A moment hierarchy for spins 1/2 on a polyhedron of 8 triangles, 3 quadrilaterals and 6 pentagons

All 18 sites have spin s = 1/2. H = Σ J Sᵢ·Sⱼ over 33 bonds:
J = 1 on the path 1–2–…–18, 1–5, 1–6, 2–9, 2–12, 3–9, 3–11, 4–7, 5–7, 6–8, 10–12, 10–15, 11–18, 13–17, 14–16, 14–17, 16–18
It has 262,144 states and 12 site symmetries. Enclose its ground-state energy E₀.

Bounds are rounded outwards (lower ones down, upper ones up). Gaps and percentages come from the printed bounds.

Luttinger–Tisza. As a matrix, J + diag(μ) ⪰ 0 for μ = 2 on {1,4…8,13…18} and 3 on {2,3,9,10,11,12}. Then H + ½Σ μSᵢ² is a sum of squares, and E₀ ≥ −½Σ μ s(s+1) = −½(12×2×0.75 + 6×3×0.75) ≥ −15.7500. With s² instead, unentangled states have ⟨H⟩ ≥ −5.2500.

Or split H into solvable pieces and their symmetry images, and add up the minima. S(A) sums the spins on the sites A:
  0.5 S₂·S(1,3,9,12) ≥ −0.5×(1/2)×(2 + 1) = −0.75 [6 images]
  0.5 S(1,5,6)² ≥ 0.5×(1/2)×(3/2) = 0.375; likewise S(4,5,7)², S(6,7,8)², S(13,14,17)², S(14,15,16)² and S(16,17,18)²
  0.5 S₁·S₂ ≥ −0.5×(1/2)×(1/2 + 1) = −0.375; likewise S₃·S₄, S₈·S₉, S₁₀·S₁₅, S₁₁·S₁₈ and S₁₂·S₁₃
Pairs in several pieces get their full J: 2×0.5 = 1 on 1–2, 2–3, 2–12 (and pairs equivalent by symmetry). Subtract the squares' s(s+1) terms, 9×0.75 = 6.75. So E₀ ≥ −6×0.75 + 6×0.375 − 6×0.375 − 6.75 = −11.25. Luttinger–Tisza's optimum would make 0.5 S₂·S(1,3,9,12) ≈ −1.12, below its minimum.

Singlets on 1–5, 2–12, 3–9, 4–7, 6–8, 10–15, 11–18, 13–17, 14–16 give E₀ ≤ −9×0.75 = −6.75.

Matrix-product states of spin 0 keeping 10, 30 and 100 multiplets (1 s) certify E₀ ≤ −8.6943, −8.7245 and −8.7247. From below, minimize ⟨H⟩ over moments that obey ⟨O†O⟩ ≥ 0 for O in a growing span of operators, and two commutator conditions that any ground state meets. Quadratics are Sᵢ·Sⱼ, Sᵢ×Sⱼ and the symmetric traceless tensors SᵢᵃSⱼᵇ. Gaps are relative to the best trial energy, −8.7247:
  the identity and the 18 spins, which is Luttinger–Tisza with the best μ (21 moments, <0.1 s): E₀ ≥ −15.7500, gap 81%
  + quadratics on the 33 bonds (155 moments, 0.1 s): E₀ ≥ −9.6293, gap 10%
  + quadratics on 81 pairs within distance 2 (569 moments, 0.5 s): E₀ ≥ −9.2952, gap 6.5%
  + quadratics on all 153 pairs (867 moments, 2 s): E₀ ≥ −9.1303, gap 4.6%
  + ⟨[H, Sᵢ·Sⱼ×Sₖ]⟩ = 0 (867 moments, 2 s): E₀ ≥ −9.1016, gap 4.3%
  + ⟨[O†, [H, O]]⟩ ≥ 0 (867 moments, 7 s): E₀ ≥ −9.0572, gap 3.8%
  + Sᵢ(Sⱼ·Sₖ) and Sᵢ·Sⱼ×Sₖ on connected sites (2715 moments, 14 s): E₀ ≥ −8.8257, gap 1.2%
So −0.49032 ≤ E₀/18 ≤ −0.48470. Entanglement gains at least −5.25 + 8.7247 = 3.4747, and the enclosure's width, 0.101, is 2.9% of that.

The quadratics gain 6.6197 in reaching −9.1303. That bound falls to −9.2767 (2% of the gain lost) without Sᵢ·Sⱼ, falls to −9.2898 (2% of the gain lost) without Sᵢ×Sⱼ and falls to −9.1586 (under 1% of the gain lost) without the tensors.

Uncertified mean ⟨Sᵢ·Sⱼ⟩ in the last relaxation (trial state in brackets), for 81 of the 153 pairs:
  distance 1: −0.425 (−0.405) on 6 pairs like 1–2, −0.222 (−0.218) on 12 pairs like 1–5, −0.175 (−0.165) on 6 pairs like 2–3, −0.374 (−0.405) on 3 pairs like 2–12, −0.240 (−0.245) on 6 pairs like 5–6
  distance 2: 0.087 (0.088) on 12 pairs like 1–3, −0.102 (−0.115) on 6 pairs like 1–4
  distance 3: −0.076 (−0.088) on 12 pairs like 1–10
  distance 4: 0.048 (0.050) on 12 pairs like 1–14
  distance 5: −0.095 (−0.103) on 6 pairs like 1–16
The pieces' gap of 29% arises as the trial state's unrounded correlations give 0.5 S₂·S(1,3,9,12) ≈ −0.57 against −0.75, 0.5 S(1,5,6)² ≈ 0.44 against 0.375 and 0.5 S₁·S₂ ≈ −0.20 against −0.375.

With ⟨H⟩ at most the trial energy, quadratics and commutators certify that in any ground state ⟨Sᵢ·Sⱼ⟩, averaged over the 6 pairs like 2–3, is in [−0.235, −0.089], out of [−0.75, 0.25]. Likewise S(S+1) ≤ 3.1, so the total spin is at most 1.